Building a superpotential for a hypernuclear Woods–Saxon well, one function at a time

In the continuum in three dimensions, H = −18∇² + V(r), in MeV and fm, with V(r) = −28/(1 + e^((r − 3.75)/0.625)). Bound the lowest level E with ℓ = 0 and with ℓ = 1 by factorizing H. Errors are relative to the binding energy.

Bounds are rounded outwards (lower ones down, upper ones up). Errors come from the printed numbers, unless stated otherwise.

For ℓ = 0 and any φ(r), let A = d/dr − 1/r + φ. On reduced radial functions H = 18A†A + L, where L = V + 18(φ′ + 2φ/r − φ²), so E ≥ inf L (Barta), as A†A ≥ 0. If the solution of Au = 0 has a finite norm and energy, it gives the upper bound ⟨L⟩. Maximizing inf L is a convex problem. Of 27 candidate terms, each step adds the one that does best and can be rounded and proved in interval arithmetic, with near ties going to the shorter formula. A few of the others, picked by rank, are compared with it, using unrounded and uncertified optima. The tables give each step's bounds, L at a few radii, and the time to round and prove the lower bound. Errors are measured from the middle of the node count's interval.

1. Alone, r e^(−0.01r²) leaves an error of 10%. Using r/(100 + r²) instead would make it about the same, and using r e^(−0.1r) instead would make it 1.3 times as large. With φ = 0.24r e^(−0.01r²), L = 12.96e^(−0.01r²) − 0.0864r²e^(−0.01r²) − 1.0368r²e^(−0.02r²) − 28/(1 + e^(1.6r − 6)) ≥ −18.8, tightest at r ≈ 2.6.
2. Adding r e^(−0.1r) removes 34% of the error. That gain would be 79% as large with r/√(1 + r²), under 1% with 1/√r and under 1% with a constant. With φ = 0.6r e^(−0.01r²) − 0.418r e^(−0.1r), L = 32.4e^(−0.01r²) − 0.216r²e^(−0.01r²) − 22.572e^(−0.1r) + 0.7524r e^(−0.1r) − 6.48r²e^(−0.02r²) + 9.0288r²e^(−0.01r(10 + r)) − 3.145032r²e^(−0.2r) − 28/(1 + e^(1.6r − 6)) ≥ −18.2, tightest at r ≈ 0 and 2.7.
3. Adding 1/r removes 17% of the error. That gain would be 106% as large with r e^(−4r²) (a longer formula, which leaves nearly the same error), 96% with 1/(1 + r) and 56% with r/√(0.25 + r²). With φ = 0.59r e^(−0.01r²) − 0.42r e^(−0.1r) + 0.0005/r, L = 0.0089955/r² + 31.84938e^(−0.01r²) − 0.2124r²e^(−0.01r²) − 22.67244e^(−0.1r) + 0.756r e^(−0.1r) − 6.2658r²e^(−0.02r²) + 8.9208r²e^(−0.01r(10 + r)) − 3.1752r²e^(−0.2r) − 28/(1 + e^(1.6r − 6)) ≥ −18.01, tightest at r ≈ 0.19 and 2.6.

A validated node count gives −17.052 < E < −17.051.
step | lower | error | upper | error | L(0.4) | L(1.3) | L(2.2) | L(3.3) | L(5) | time
1 | −18.8 | 10% | u ∉ L² | – | −15.1 | −16.5 | −18.4 | −17.1 | −10.6 | 50 ms
2 | −18.2 | 6.7% | u ∉ L² | – | −17.1 | −16.4 | −17.6 | −17.4 | −14.3 | 0.1 s
3 | −18.01 | 5.6% | u ∉ L² | – | −17.64 | −16.89 | −17.74 | −16.97 | −12.99 | 0.1 s

Refitting without one term multiplies the final unrounded error by 2.3 (r e^(−0.01r²)), 1.8 (r e^(−0.1r)) and 1.1 (1/r). At step 3 the dual optimum (uncertified), the lowest-energy distribution that these terms can't rule out, puts probabilities 0.021, 0.961 and 0.018 at r ≈ 0.271, 2.57 and 20.3. Its ⟨r⟩ ≈ 2.84 and ⟨V⟩ ≈ −24.0 compare with the true 2.31 and −23.5.

For ℓ = 1, L = V + 18(φ′ + 4φ/r − φ²).

1. Alone, r e^(−0.01r²) leaves an error of 26%. Using r/(25 + r²) instead would make it 1.5 times as large, and using r e^(−0.1r) instead would make it 1.5 times as large. With φ = 0.24r e^(−0.01r²), L = 21.6e^(−0.01r²) − 0.0864r²e^(−0.01r²) − 1.0368r²e^(−0.02r²) − 28/(1 + e^(1.6r − 6)) ≥ −10.65, tightest at r ≈ 2.6.
2. Adding r/(100 + r²) removes 20% of the error. That gain would be 96% as large with r/√(100 + r²). With φ = 0.45r e^(−0.01r²) − 19r/(100 + r²), L = 40.5e^(−0.01r²) − 0.162r²e^(−0.01r²) − 3.645r²e^(−0.02r²) − 1710/(100 + r²) + 307.8r²e^(−0.01r²)/(100 + r²) − 28/(1 + e^(1.6r − 6)) − 5814r²/(100 + r²)² ≥ −10.22, tightest at r ≈ 2.8.
3. Adding r e^(−0.25r²) removes 17% of the error. That gain would be 29% as large with r e^(−r). With φ = 0.45r e^(−0.01r²) − 19.1r/(100 + r²) − 0.05r e^(−0.25r²), φ′ = 0.009(50 − r²)e^(−0.01r²) + 19.1(10 + r)(r − 10)/(100 + r²)² + 0.025(r² − 2)e^(−0.25r²) and L ≥ −9.92, tightest at r ≈ 2.7 and 7.7.

A validated node count gives −8.452 < E < −8.451.
step | lower | error | upper | error | L(0.9) | L(2) | L(3) | L(4.1) | L(7) | time
1 | −10.65 | 26% | u ∉ L² | – | −7.18 | −9.80 | −10.28 | −5.60 | −8.58 | 40 ms
2 | −10.22 | 21% | u ∉ L² | – | −5.54 | −8.78 | −10.10 | −6.39 | −9.53 | 0.1 s
3 | −9.92 | 17% | u ∉ L² | – | −8.72 | −9.19 | −9.76 | −6.20 | −9.41 | 0.2 s

At step 2 the dual optimum (uncertified), the lowest-energy distribution that these terms can't rule out, puts probabilities 0.864, 0.124 and 0.012 at r ≈ 2.82, 7.76 and 21.7. Its ⟨r⟩ ≈ 3.66 and ⟨V⟩ ≈ −19.7 compare with the true 3.07 and −19.3.